Ising model on the stacked honeycomb lattice: how to share the energy among clusters

The infinite stacked honeycomb lattice consists of the integer points (x, y, z) with x − y not divisible by 3, with metric R² = x² + xy + y² + 2z². Each site has a spin σ = ±1, and H = Σ J σᵢσⱼ − Σ h σᵢ, counting each pair once, with couplings labelled by symmetry class.

class | R² | example | pairs per site
1 | 1 | (1,0,0) to (0,1,0) | 3/2
2 | 2 | (1,0,0) to (1,0,1) | 1

Bound the ground-state energy per site, E₀, for (J₁, J₂, h) = (3, −1, 2) and (3, 1, 6).

With spatial averages M = ⟨σ⟩ and C = ⟨σᵢσⱼ⟩, the energy per site is E = (3/2)J₁C₁ + J₂C₂ − hM. If a cluster's energy ε averages to E over its symmetry images, then E₀ ≥ min ε. Equal shares divide each coefficient by the number of such terms in the cluster. Optimized shares, from a linear program, move weight between terms that are congruent under the lattice's symmetries. Consistent marginals also allow differences of congruent products that are not in H, which average to zero too. Every bound is checked exactly on all states. The clusters need not be nested, and a site's letter also stands for its value.

sites | cluster | terms in M, C₁, C₂ | states up to symmetry
4 | a (1,0,0), b (0,1,0), c (1,0,1), d (0,1,1) | 4, 2, 2 | 7
8 | a (1,−1,0), b (1,0,0), c (2,0,0), d (0,1,0), e (1,−1,1), f (1,0,1), g (2,0,1), k (0,1,1) | 8, 6, 4 | 46
12 | a (1,0,0), b (2,0,0), c (0,1,0), d (2,1,0), e (0,2,0), f (1,2,0), g (1,0,1), k (2,0,1), l (0,1,1), m (2,1,1), o (0,2,1), p (1,2,1) | 12, 12, 6 | 237

The 4-site cluster can be checked by hand. The table below lists its states up to symmetry, with their sums of the terms in M, C₁, C₂, and their energies.
For (3, −1, 2), equal shares for (M, C₁, C₂) are (−1/2, 9/4, −1/2), which gives ε₁ ≥ −11/2.
For (3, 1, 6), equal shares are (−3/2, 9/4, 1/2), which gives ε₂ ≥ −11/2.

abcd | sums of its terms | 4ε₁ | 4ε₂
++++ | 4, 2, 2 | 6 | −2
+++− | 2, 0, 0 | −4 | −12
++−− | 0, 2, −2 | 22 | 14
+−+− | 0, −2, 2 | −22 | −14
+−−+ | 0, −2, −2 | −14 | −22
+−−− | −2, 0, 0 | 4 | 12
−−−− | −4, 2, 2 | 22 | 46

For (3, −1, 2), take σ = −1 only where x − y ≡ 2 mod 3 (2-site cell). Its moments (M, C₁, C₂) are (0, −1, 1), so E₀ ≤ −11/2. The table gives a lowest state of each cluster under equal shares, and its lower bounds. Gaps, in brackets, are relative to the ordering energy (a uniformly random configuration’s energy minus this one’s), 11/2. Consistent marginals gain nothing over optimized shares on these clusters. An entry “same” repeats the bound to its left.

sites | lowest state | equal | optimized
4 | +−+− | −11/2 | same
8 | +−+++−++ | −13/2 (18%) | −11/2
12 | +−−++−+−−++− | −11/2 | same

So E₀ = −11/2. On 8 sites equal shares pick +−+++−++, which, averaged over the cluster's symmetries, gives ⟨b⟩ = −1 but ⟨a⟩ = 1, although these are congruent.

For (3, 1, 6), take σ = −1 only where 2x − 2y + 3z ≡ 1, 2 mod 6 (4-site cell). Its moments are (0, −1, −1), so E₀ ≤ −11/2. Gaps, in brackets, are relative to the ordering energy, 11/2. Consistent marginals gain nothing over optimized shares on these clusters.

sites | lowest state | equal | optimized
4 | +−−+ | −11/2 | same
8 | +−+++−++ | −13/2 (18%) | −11/2
12 | +−−++−−++−−+ | −11/2 | same

So E₀ = −11/2.

The linear programs for the two largest clusters took 0.04 s on 8 sites and 0.06 s on 12 sites.